A ladder of bounds on the lowest ¹Σg⁺ level of two electrons on two charges 2/3 at R = 2.5 bohr

Two electrons move in the continuum around fixed point charges: X(1) and X(2) are a distance R apart, where R = 2.5. In atomic units Ĥ = h₁ + h₂ + 1/r₁₂, with h = −∇²/2 − (2/3)/r_X(1) − (2/3)/r_X(2). Energies omit the Coulomb energy among the centres, (4/9)/2.5 ≈ 0.178. The point group is D∞h, of whose rotations about the z axis only multiples of 45° are used to sort the states. In the sector ¹Σg⁺ (totally symmetric), the levels are E₀ ≤ E₁ ≤ …, with each multiplet counted once. Enclose E₀.

Bounds are rounded outwards (lower ones and ρ down, upper ones up). Percentage gaps come from the printed numbers.

The simplest bound unites the centres. With the hydrogen-like g_A = −∇²/2 − (4/3)/r_A, h = (1/2)g_X(1) + (1/2)g_X(2), so dropping the repulsion and filling each g's shells gives at least −16/9 for singlets (1s²). The states of h below −0.045 are counted by the eigenvalues above 1 of its Birman–Schwinger kernel. Expanding that in 1300 Sturmians, with a bound on the rest, shows that eigenvalue number 31 is at most 0.925, so there are only 30: 6×σg + 4×σu + 4×πu + 2×πg + 2×δg + δu + φu. Gaussian orbitals |i⟩ approximate those, and 2×πu + σu + δg + πg + 2×σg more allow for correlation. Bounds on their residuals prove h ≥ Σ eᵢ|i⟩⟨i| − 0.045(1 − P), where P projects on all 41. These are the main ones used below, with their radius about the centre of charge and their e:

orbital | √⟨r²⟩ | e
1σg | 2.13 | −0.5312
2σg | 6.38 | −0.1684
3σg | 8.0 | −0.1028
4σg | 13 | −0.0818
5σg | 16 | −0.0574

¹Σg⁺ has 8·9/2 (σg⊗σg) + 5·6/2 (σu⊗σu) + 6·7/2 (πu⊗πu) + 3·4/2 (πg⊗πg) + 3·4/2 (δg⊗δg) + 1·2/2 (δu⊗δu) + 1·2/2 (φu⊗φu) = 86 configurations. Without repulsion a configuration has its bare energy, the sum of its e. A state with an electron outside P is only known to lie above −0.5312 − 0.045 = −0.5762, a ceiling on every bound from these orbitals. Bazley's projection restores part of the repulsion: by Cauchy–Schwarz, 1/r₁₂ is at least the operator that is (Q r₁₂ Q)⁻¹ on a set Q of configurations and 0 elsewhere, so that replacement lowers every level.

Alone in Q, a configuration is lifted by 1/⟨r₁₂⟩, which is less than its true ⟨1/r₁₂⟩, while the others stay at their bare energies. The lowest few are:

sector | configuration | bare | ⟨r₁₂⟩ | bare + 1/⟨r₁₂⟩ | ⟨1/r₁₂⟩
¹Σg⁺ | (1σg)² | −0.5312 − 0.5312 = −1.0624 | 2.735 | −0.70 | 0.482
¹Σg⁺ | 1σg 2σg | −0.5312 − 0.1684 = −0.6996 | 6.211 | −0.54 | 0.222
¹Σg⁺ | 1σg 3σg | −0.5312 − 0.1028 = −0.6340 | 7.692 | −0.50 | 0.160
¹Σg⁺ | 1σg 4σg | −0.5312 − 0.0818 = −0.6130 | 12.39 | −0.53 | 0.112
¹Σg⁺ | 1σg 5σg | −0.5312 − 0.0574 = −0.5886 | 15.33 | −0.52 | 0.0885

With Q made of all configurations of the lowest orbitals (19 s in all), each sector's first two levels are bounded as follows:

orbitals | size of Q in ¹Σg⁺ | E₀ ≥ | E₁ ≥
1 | 1 | −0.6996 | −0.6968
2 | 2 | −0.6996 | −0.6934
4 | 3 | −0.6996 | −0.6917
5 | 5 | −0.6921 | −0.6340
7 | 10 | −0.6917 | −0.6130
13 | 14 | −0.6911 | −0.6130
17 | 30 | −0.6905 | −0.5794
30 | 49 | −0.6901 | ceiling
35 | 62 | −0.6876 | ceiling
41 | 86 | −0.6799 | ceiling

For a normalized ψ of K symmetrized correlated Gaussians, λ = ⟨Ĥ⟩ is an upper bound and r = (Ĥ − λ)ψ is the residual. If λ < ρ ≤ E₁, then (Ĥ − E₀)(Ĥ − ρ) ≥ 0, which gives Temple's E₀ ≥ λ − ‖r‖²/(ρ − λ). Even with half its kinetic energy, h is certified to stay above −0.78. So with T the electrons' kinetic energy and any s > 0, Ĥ + c ≥ (T + s)/2 for c = 1.56 + s/2. Dividing the product by Ĥ + c discounts the residual's short wavelengths, and gives the weighted bound E₀ ≥ λ − μ(ρ + c)/(ρ − λ) for a certified μ ≥ 2⟨r|(T + s)⁻¹|r⟩. Both norms are rounded up far enough to cover the rounding of λ.

¹Σg⁺ has ρ = −0.577, s = 0.5 and c = 1.81:

K | λ | ‖r‖² | μ | Temple's bound | weighted bound | seconds
2 | −0.653 | 0.145 | 0.0424 | −2.57 | −1.341 | 0.1
4 | −0.666 | 0.0892 | 0.0121 | −1.67 | −0.834 | 0.2
8 | −0.6716 | 0.0628 | 0.00281 | −1.336 | −0.7083 | 0.5
16 | −0.67262 | 0.0211 | 0.000404 | −0.894 | −0.67783 | 1.1
32 | −0.672771 | 0.00828 | 3.62×10⁻⁵ | −0.7593 | −0.673238 | 2.5
64 | −0.6727832 | 0.00327 | 2.58×10⁻⁶ | −0.7070 | −0.6728165 | 6.2
128 | −0.67278406 | 0.00127 | 2.16×10⁻⁷ | −0.6861 | −0.67278685 | 18

In the last row ρ − λ = 0.09578406, so the weighted bound subtracts 2.16×10⁻⁷·1.233/0.09578406 ≤ 0.00000279.

Here are the lower bounds together. In brackets is each one's gap to the best upper bound, relative to the ionization energy (the ion's ground energy, from a separate trial function, less this level's upper bound: −0.531 + 0.672 = 0.141 for ¹Σg⁺).

method | ¹Σg⁺
united centres | −1.778 (784%)
bare | −1.0624 (276%)
Bazley, one configuration | −0.6996 (19%)
Bazley, 41 orbitals | −0.6799 (5.0%)
Temple | −0.6861 (9.4%)
weighted | −0.67278685 (0.0020%)
E₀ ∈ | [−0.67278685, −0.67278406]

Adding at most 0.178 for the centres puts ¹Σg⁺ below −0.494, at least 0.049 below separated centres with one 1s electron on a charge 2/3 and one 1s electron on another charge 2/3 (−2/9 − 2/9 = −4/9). The last trial functions have these means, which are not bounds (Σ runs over the electrons, and equivalent centres are averaged):

state | kinetic energy | r₁₂ | 1/r₁₂ | Σ1/r_X(1)
¹Σg⁺ | 0.416 | 4.01 | 0.311 | 1.050